Anticommuting sets for eight Majorana fermions with nine couplings

The γᵢ are Hermitian, with γᵢγⱼ + γⱼγᵢ = 2δᵢⱼ, and act on 16 states, of both fermion parities. A string is a Hermitian product such as iγ₁γ₂, and squares to 1. Enclose the lowest eigenvalue E₀ of
  (a) H = 2iγ₃γ₅ − iγ₃γ₆ + 2iγ₆γ₈ + 2γ₁γ₂γ₃γ₇ − γ₁γ₃γ₄γ₇ + 2γ₁γ₃γ₇γ₈ − 2γ₂γ₃γ₄γ₅ + 2γ₂γ₃γ₄γ₇ − 2γ₂γ₅γ₆γ₇
  (b) H = 2iγ₃γ₅ + iγ₃γ₆ + 2iγ₆γ₈ + γ₁γ₂γ₃γ₇ − γ₁γ₃γ₄γ₇ − 2γ₁γ₃γ₇γ₈ + 2γ₂γ₃γ₄γ₅ − 2γ₂γ₃γ₄γ₇ + γ₂γ₅γ₆γ₇

Bounds are rounded outwards (lower ones down, upper ones up). Percentages come from the rounded numbers as printed.

(a) Giving each term its own lowest eigenvalue, E₀ ≥ −16. These terms anticommute:
  iγ₃γ₅ with iγ₃γ₆, γ₁γ₂γ₃γ₇, γ₁γ₃γ₄γ₇, γ₁γ₃γ₇γ₈, γ₂γ₃γ₄γ₇, γ₂γ₅γ₆γ₇
  iγ₃γ₆ with iγ₆γ₈, γ₁γ₂γ₃γ₇, γ₁γ₃γ₄γ₇, γ₁γ₃γ₇γ₈, γ₂γ₃γ₄γ₅, γ₂γ₃γ₄γ₇, γ₂γ₅γ₆γ₇
  iγ₆γ₈ with γ₁γ₃γ₇γ₈, γ₂γ₅γ₆γ₇
  γ₁γ₂γ₃γ₇ with γ₁γ₃γ₄γ₇, γ₁γ₃γ₇γ₈, γ₂γ₃γ₄γ₇
  γ₁γ₃γ₄γ₇ with γ₁γ₃γ₇γ₈, γ₂γ₃γ₄γ₇, γ₂γ₅γ₆γ₇
  γ₁γ₃γ₇γ₈ with γ₂γ₃γ₄γ₅, γ₂γ₅γ₆γ₇
  γ₂γ₃γ₄γ₅ with γ₂γ₃γ₄γ₇
A sum Σ aP of mutually anticommuting strings squares to Σ a², so it is at least −√(Σ a²). Splitting the terms into such groups,
  2iγ₃γ₅ − iγ₃γ₆ + 2γ₁γ₂γ₃γ₇ − γ₁γ₃γ₄γ₇ + 2γ₂γ₃γ₄γ₇ ≥ −√(4 + 1 + 4 + 1 + 4) = −√14
  −2γ₂γ₅γ₆γ₇ + 2iγ₆γ₈ + 2γ₁γ₃γ₇γ₈ ≥ −√(4 + 4 + 4) = −2√3
  −2γ₂γ₃γ₄γ₅ ≥ −2
and E₀ ≥ −2 − 2√3 − √14 ≥ −9.2058.

Putting a = ⟨P⟩ gives Σ⟨P⟩² ≤ 1 on any such set. These inequalities can be added with weights, even where the sets overlap. The weighted sets
  2 × {iγ₃γ₅, iγ₃γ₆, γ₁γ₂γ₃γ₇, γ₁γ₃γ₄γ₇, γ₂γ₃γ₄γ₇}
  2 × {iγ₃γ₆, γ₂γ₃γ₄γ₅, γ₂γ₃γ₄γ₇}
  1 × {iγ₃γ₅, iγ₃γ₆, γ₁γ₂γ₃γ₇, γ₁γ₃γ₄γ₇, γ₁γ₃γ₇γ₈}
  3 × {iγ₃γ₆, iγ₆γ₈, γ₁γ₃γ₇γ₈, γ₂γ₅γ₆γ₇}
add up to 3⟨iγ₃γ₅⟩² + 8⟨iγ₃γ₆⟩² + 3⟨iγ₆γ₈⟩² + 3⟨γ₁γ₂γ₃γ₇⟩² + 3⟨γ₁γ₃γ₄γ₇⟩² + 4⟨γ₁γ₃γ₇γ₈⟩² + 2⟨γ₂γ₃γ₄γ₅⟩² + 4⟨γ₂γ₃γ₄γ₇⟩² + 3⟨γ₂γ₅γ₆γ₇⟩² ≤ 8. By Cauchy–Schwarz, with each squared coupling divided by its coefficient in that sum,
  ⟨H⟩² ≤ 8·(4/3 + 1/8 + 4/3 + 4/3 + 1/3 + 4/4 + 4/2 + 4/4 + 4/3) = 235/3,
so E₀ ≥ −8.8507.

For an upper bound, start from the uniform mixture with γ₂γ₃γ₄γ₅ = 1, γ₁γ₂γ₃γ₇ = iγ₆γ₈ = −1. With c = cos θ and s = sin θ, U = exp(iθG/2) has U†PU = cP + i·sPG if P anticommutes with G. Apply U in turn for
  G = γ₁γ₂γ₅γ₇, c₁ = 21/29, s₁ = −20/29
  G = γ₂γ₅γ₇γ₈, c₂ = 15/17, s₂ = 8/17
  G = iγ₅γ₇, c₃ = 12/13, s₃ = −5/13
  G = γ₁γ₃γ₆γ₇, c₄ = 24/25, s₄ = 7/25
Only products of the fixed strings have nonzero means in the starting state, so ⟨iγ₃γ₅⟩ = s₁c₂c₃c₄ = −3456/6409, ⟨iγ₃γ₆⟩ = ⟨γ₁γ₃γ₄γ₇⟩ = 0, ⟨iγ₆γ₈⟩ = −c₂c₄ = −72/85, ⟨γ₁γ₂γ₃γ₇⟩ = −c₁c₃c₄ = −6048/9425, ⟨γ₁γ₃γ₇γ₈⟩ = −c₂s₄ = −21/85, ⟨γ₂γ₃γ₄γ₅⟩ = c₃c₄ = 288/325, ⟨γ₂γ₃γ₄γ₇⟩ = s₃ = −5/13, ⟨γ₂γ₅γ₆γ₇⟩ = s₂ = 8/17. This gives ⟨H⟩ = 2·(−3456/6409) + 2·(−72/85) + 2·(−6048/9425) + 2·(−21/85) − 2·(288/325) + 2·(−5/13) − 2·(8/17) ≤ −8.0328.

Hence −8.8507 ≤ E₀ ≤ −8.0328, a gap of 10% of the trial energy's depth below the spectrum's mean (at 0). Numerically (uncertified) E₀ ≈ −8.3844, so the lower bound has 57% of the slack.

(b) Term by term, E₀ ≥ −14. Grouping the terms,
  2iγ₃γ₅ + iγ₃γ₆ + γ₁γ₂γ₃γ₇ − γ₁γ₃γ₄γ₇ − 2γ₂γ₃γ₄γ₇ ≥ −√(4 + 1 + 1 + 1 + 4) = −√11
  γ₂γ₅γ₆γ₇ + 2iγ₆γ₈ − 2γ₁γ₃γ₇γ₈ ≥ −√(1 + 4 + 4) = −3
  2γ₂γ₃γ₄γ₅ ≥ −2
and E₀ ≥ −5 − √11 ≥ −8.3167.

The weighted sets
  4 × {iγ₃γ₅, iγ₃γ₆, γ₁γ₂γ₃γ₇, γ₁γ₃γ₄γ₇, γ₂γ₃γ₄γ₇}
  6 × {iγ₃γ₆, γ₂γ₃γ₄γ₅, γ₂γ₃γ₄γ₇}
  3 × {iγ₃γ₅, iγ₃γ₆, γ₁γ₂γ₃γ₇, γ₁γ₃γ₄γ₇, γ₁γ₃γ₇γ₈}
  7 × {iγ₃γ₆, iγ₆γ₈, γ₁γ₃γ₇γ₈, γ₂γ₅γ₆γ₇}
add up to 7⟨iγ₃γ₅⟩² + 20⟨iγ₃γ₆⟩² + 7⟨iγ₆γ₈⟩² + 7⟨γ₁γ₂γ₃γ₇⟩² + 7⟨γ₁γ₃γ₄γ₇⟩² + 10⟨γ₁γ₃γ₇γ₈⟩² + 6⟨γ₂γ₃γ₄γ₅⟩² + 10⟨γ₂γ₃γ₄γ₇⟩² + 7⟨γ₂γ₅γ₆γ₇⟩² ≤ 20. By Cauchy–Schwarz,
  ⟨H⟩² ≤ 20·(4/7 + 1/20 + 4/7 + 1/7 + 1/7 + 4/10 + 4/6 + 4/10 + 1/7) = 1297/21,
so E₀ ≥ −7.8589.

For an upper bound, start from the uniform mixture with iγ₂γ₄ = 1, iγ₃γ₅ = iγ₆γ₈ = −1. Apply U in turn for
  G = iγ₅γ₇, c₁ = 15/17, s₁ = −8/17
  G = γ₁γ₃γ₆γ₇, c₂ = 12/13, s₂ = −5/13
  G = γ₁γ₂γ₅γ₇, c₃ = 15/17, s₃ = 8/17
  G = γ₁γ₄γ₅γ₇, c₄ = 15/17, s₄ = 8/17
Then ⟨iγ₃γ₅⟩ = −c₁c₂c₃c₄ = −40500/63869, ⟨iγ₃γ₆⟩ = ⟨γ₂γ₅γ₆γ₇⟩ = 0, ⟨iγ₆γ₈⟩ = −c₂ = −12/13, ⟨γ₁γ₂γ₃γ₇⟩ = −c₁c₂s₃ = −1440/3757, ⟨γ₁γ₃γ₄γ₇⟩ = c₁c₂c₃s₄ = 21600/63869, ⟨γ₁γ₃γ₇γ₈⟩ = −s₂ = 5/13, ⟨γ₂γ₃γ₄γ₅⟩ = −c₁c₂ = −180/221, ⟨γ₂γ₃γ₄γ₇⟩ = −s₁ = 8/17. This gives ⟨H⟩ = 2·(−40500/63869) + 2·(−12/13) − 1440/3757 − 21600/63869 − 2·(5/13) + 2·(−180/221) − 2·(8/17) ≤ −7.1752.

Hence −7.8589 ≤ E₀ ≤ −7.1752, a gap of 9.5% of the trial energy's depth below the spectrum's mean (at 0). Numerically E₀ ≈ −7.4701, so the lower bound has 57% of the slack.